Ground state of 8 logarithmic charges on the interval (0, 1) beside 2 fixed charges

8 classical unit charges move on the interval (0, 1), with the pair energy −ln|x − x′|. Each also has the energy U(x) = −3 ln|x| − 5 ln|x − 1|, from a charge 3 fixed at 0 and a charge 5 fixed at 1. Find the lowest energy E₀, and how close small clusters come to it from below.

Bounds are rounded outwards (lower ones down, upper ones up). Gaps come from the printed bounds.

With the order fixed, every term is convex, so the energy lies above its tangent plane and a stationary point is that sector's minimum. Following Stieltjes, let y = Π(x − x_i). The force on x_i from the other mobile charges is y″/(2y′), and must equal U′ = −3/x − 5/(x − 1). So (x² − x)y″ + (16x − 6)y′ vanishes at all 8 zeros of y, and is a multiple of y. The leading power fixes the factor as 184.

The operator acts as x ↦ 16x − 6, x² ↦ 34x² − 14x, x³ ↦ 54x³ − 24x², x⁴ ↦ 76x⁴ − 36x³, x⁵ ↦ 100x⁵ − 50x⁴, x⁶ ↦ 126x⁶ − 66x⁵, x⁷ ↦ 154x⁷ − 84x⁶, x⁸ ↦ 184x⁸ − 104x⁷. Matching powers from the top, each coefficient is the one before times −52/15, −42/29, −11/14, −25/54, −18/65, −4/25, −1/12, −3/92, so y is proportional to the shifted Jacobi polynomial 450225x⁸ − 1560780x⁷ + 2260440x⁶ − 1776060x⁵ + 822250x⁴ − 227700x³ + 36432x² − 3036x + 99, with zeros at 0.086, 0.166, 0.26, 0.365, 0.477, 0.592, 0.706, 0.816.

The energy needs only symmetric functions. The discriminant Π(x_i − x_j)² is 2²²·3⁻²⁷·5⁻¹⁸·11⁶·17⁷·23⁻⁷·29⁻¹³, while |y(0)| = 3⁻¹·5⁻²·11·23⁻¹·29⁻¹ and |y(1)| = 2·3⁻³·5⁻¹·11·17·23⁻¹·29⁻¹. So
E₀ = −16 ln 2 + 31.5 ln 3 + 20 ln 5 − 11 ln 11 − 8.5 ln 17 + 11.5 ln 23 + 14.5 ln 29,
which lies between 90.129502 and 90.129503.

Cluster bounds, for comparison. Averaging over all subsets of m charges, E is 56/(m(m − 1)) times the mean energy of a subset in the weaker field tU, with t = (m − 1)/7. The same equation gives a subset's minimum. The last column is the gap per pair, relative to the unit coupling.
m | t | polynomial | best positions | minimum | factor | lower bound | gap
2 | 1/7 | 345x² − 299x + 39 | 0.16, 0.707 | 2.538677 | 28 | 71.082 | 68%
3 | 2/7 | 12190x³ − 15847x² + 5681x − 494 | 0.128, 0.42, 0.752 | 8.52088 | 28/3 | 79.528 | 38%
4 | 3/7 | 544065x⁴ − 943046x³ + 545376x² − 119600x + 7800 | 0.112, 0.304, 0.541, 0.776 | 17.91200 | 14/3 | 83.589 | 23%
5 | 4/7 | 9091302x⁵ − 19697821x⁴ + 15688530x³ − 5624190x² + 880555x − 45942 | 0.102, 0.244, 0.42, 0.609, 0.791 | 30.74842 | 14/5 | 86.095 | 14%
6 | 5/7 | … | 0.095, 0.208, 0.345, 0.497, 0.653, 0.801 | 47.05357 | 28/15 | 87.833 | 8.2%
7 | 6/7 | … | 0.09, 0.183, 0.295, 0.42, 0.552, 0.683, 0.809 | 66.84343 | 4/3 | 89.124 | 3.6%